Counting the levels of a sum of two powers

In the continuum in three dimensions, H = −∇² + V(r) (ħ = 1, mass ½), with V(r) = √r − 0.2/r. For E = 4, 3.6 and 3, limit the number N(ℓ) of levels below E with angular momentum ℓ, and the total Σ(2ℓ + 1)N(ℓ).

Limits and their constants are rounded outwards to the digits shown (lower ones down, upper ones up), before being turned into whole counts; bounds on q may have an extra margin. The tables' limits and the percentages come from the printed numbers.

In t = ln r, N(ℓ) counts the levels of −d²/dt² − q below −λ², where λ = ℓ + ½ and q = r²(E − V). At E = 4, q = 0.2r + 4r² − r^(5/2), which peaks at r ≈ 10 and vanishes at 16.1. As q ≤ 85.94 ≤ 9.5², only ℓ ≤ 8 can count (Hardy). Each nodal interval needs its own share of ∫q₊^p dt, where q₊ = max(q, 0) (Bargmann for p = 1, otherwise Glaser–Martin–Grosse–Thirring):
∫q₊ dt ≈ 105.61, times 1/2, gives N ≤ 52.81/λ
∫q₊² dt ≈ 6142.6, times 3/16, gives N ≤ 1152/λ³
∫q₊⁴ dt ≈ 3.1375×10⁷, times 945/8192, gives N ≤ 3620000/λ⁷
∫√q₊ dt ≈ 17.609, times 2/π, gives N ≤ 11.22, as V is monotonic (Calogero–Cohn)
Solvable wells in t, with y ∝ r^b, give both limits. Morse's c + A(2y − y²) has ⌈(√A − √(λ² − c))/|b| − ½⌉ levels. Pöschl and Teller's c + Ay/(1 + y)² has ⌈(√(A + b²/4) − 2√(λ² − c))/b − ½⌉ levels. A negative count means none. Interval arithmetic proves:
(a) Aimed at ℓ = 0, y = (r/10)^(3/2) allows q ≥ −3.43 + 81(2y − y²), so N ≥ ⌈5.500 − 2√(λ² + 3.43)/3⌉.
(b) Aimed at ℓ = 6, y = (r/9.3)⁴ allows q ≤ 25.33 + 280y/(1 + y)², so N ≤ ⌈3.714 − √(λ² − 25.33)/2⌉ for λ² > 25.33.
(c) Aimed at ℓ = 0, y = (r/10)^(5/4) allows q ≤ 0.01 + 87(2y − y²), so N ≤ ⌈6.962 − 4√(λ² − 0.01)/5⌉.
The table has the three integral limits that depend on λ, which are to be rounded down, and the lettered ones, which are to be rounded up. Then come the range that all the limits prove, Calogero and Cohn's included, and the true N from a validated node count.
ℓ | p=1 | p=2 | p=4 | (a) | (b) | (c) | proved | N
0 | 105.7 | 9220 | 464000000 | 4.22 | none | 6.58 | 5–7 | 5
1 | 35.3 | 342 | 212000 | 3.91 | none | 5.77 | 4–6 | 5
2 | 21.2 | 73.8 | 5940 | 3.42 | none | 4.97 | 4–5 | 4
3 | 15.1 | 26.9 | 563 | 2.86 | none | 4.17 | 3–5 | 4
4 | 11.8 | 12.7 | 96.9 | 2.25 | none | 3.37 | 3–4 | 3
5 | 9.61 | 6.93 | 23.8 | 1.63 | 2.61 | 2.57 | 2–3 | 2
6 | 8.13 | 4.20 | 7.39 | 0.99 | 1.66 | 1.77 | 1–2 | 2
7 | 7.05 | 2.74 | 2.72 | 0.34 | 0.94 | 0.97 | 1 | 1
8 | 6.22 | 1.88 | 1.13 | −0.30 | 0.29 | 0.17 | 0–1 | 0
The total, 158, is bracketed by 5 + 12 + 20 + 21 + 27 + 22 + 13 + 15 = 135 and 7 + 18 + 25 + 35 + 36 + 33 + 26 + 15 + 17 = 212. For ℓ ≤ 8, Bargmann alone allows 929, and all the integrals 440. Numerically, as λ rises from ½, N drops at λ ≈ 1.90, 3.60, 5.26, 6.88 and 8.48. These have Σλ ≈ 26.12 and Σλ³ ≈ 1135, which are 49% and 99% of their Lieb–Thirring limits, 52.81 and 1152.

At E = 3.6, q = 0.2r + 3.6r² − r^(5/2), which peaks at r ≈ 8.3 and vanishes at 13.1. As q ≤ 51.2 ≤ 7.5², only ℓ ≤ 6 can count. The integrals are about 63.069, 2183.8, 3958100 and 13.669, so N ≤ 31.54/λ, 409.5/λ³, 456600/λ⁷ and 8.71.
(a) Aimed at ℓ = 0, y = (r/8.3)^(3/2) allows q ≥ −3.25 + 53(2y − y²), so N ≥ ⌈4.353 − 2√(λ² + 3.25)/3⌉.
(b) Aimed at ℓ = 4, y = (r/7.4)⁴ allows q ≤ 13.83 + 180y/(1 + y)², so N ≤ ⌈2.892 − √(λ² − 13.83)/2⌉ for λ² > 13.83.
(c) Aimed at ℓ = 0, y = (r/8.3)^(5/4) allows q ≤ 0.01 + 52(2y − y²), so N ≤ ⌈5.269 − 4√(λ² − 0.01)/5⌉.
ℓ | p=1 | p=2 | p=4 | (a) | (b) | (c) | proved | N
0 | 63.1 | 3280 | 58500000 | 3.10 | none | 4.88 | 4–5 | 4
1 | 21.1 | 122 | 26800 | 2.78 | none | 4.08 | 3–5 | 3
2 | 12.7 | 26.3 | 749 | 2.29 | none | 3.28 | 3–4 | 3
3 | 9.02 | 9.56 | 70.97 | 1.72 | none | 2.48 | 2–3 | 2
4 | 7.01 | 4.50 | 12.3 | 1.12 | 1.63 | 1.67 | 2 | 2
5 | 5.74 | 2.47 | 2.9992 | 0.49 | 0.87 | 0.87 | 1 | 1
6 | 4.86 | 1.50 | 0.94 | −0.15 | 0.23 | 0.07 | 0 | 0
The total, 71, is bracketed by 4 + 9 + 15 + 14 + 18 + 11 = 71 and 5 + 15 + 20 + 21 + 18 + 11 = 90.

At E = 3, q = 0.2r + 3r² − r^(5/2), which peaks at r ≈ 5.8 and vanishes at 9.13. As q ≤ 21.07 ≤ 5.5², only ℓ ≤ 4 can count. The integrals are about 26.113, 371.34, 113870 and 8.8875, so N ≤ 13.06/λ, 69.63/λ³, 13140/λ⁷ and 5.66.
(a) Aimed at ℓ = 0, y = (r/5.8)^(3/2) allows q ≥ −1.33 + 22(2y − y²), so N ≥ ⌈2.626 − 2√(λ² + 1.33)/3⌉.
(b) Aimed at ℓ = 0, y = (r/5.8)^(5/4) allows q ≤ 0.07 + 21(2y − y²), so N ≤ ⌈3.167 − 4√(λ² − 0.07)/5⌉.
ℓ | p=1 | p=2 | p=4 | (a) | (b) | proved | N
0 | 26.2 | 558 | 1690000 | 1.78 | 2.83 | 2–3 | 3
1 | 8.71 | 20.7 | 770 | 1.36 | 1.99 | 2 | 2
2 | 5.23 | 4.46 | 21.6 | 0.79 | 1.18 | 1–2 | 1
3 | 3.74 | 1.63 | 2.05 | 0.16 | 0.38 | 1 | 1
4 | 2.91 | 0.77 | 0.36 | −0.48 | −0.42 | 0 | 0
The total, 21, is bracketed by 2 + 6 + 5 + 7 = 20 and 3 + 6 + 10 + 7 = 26.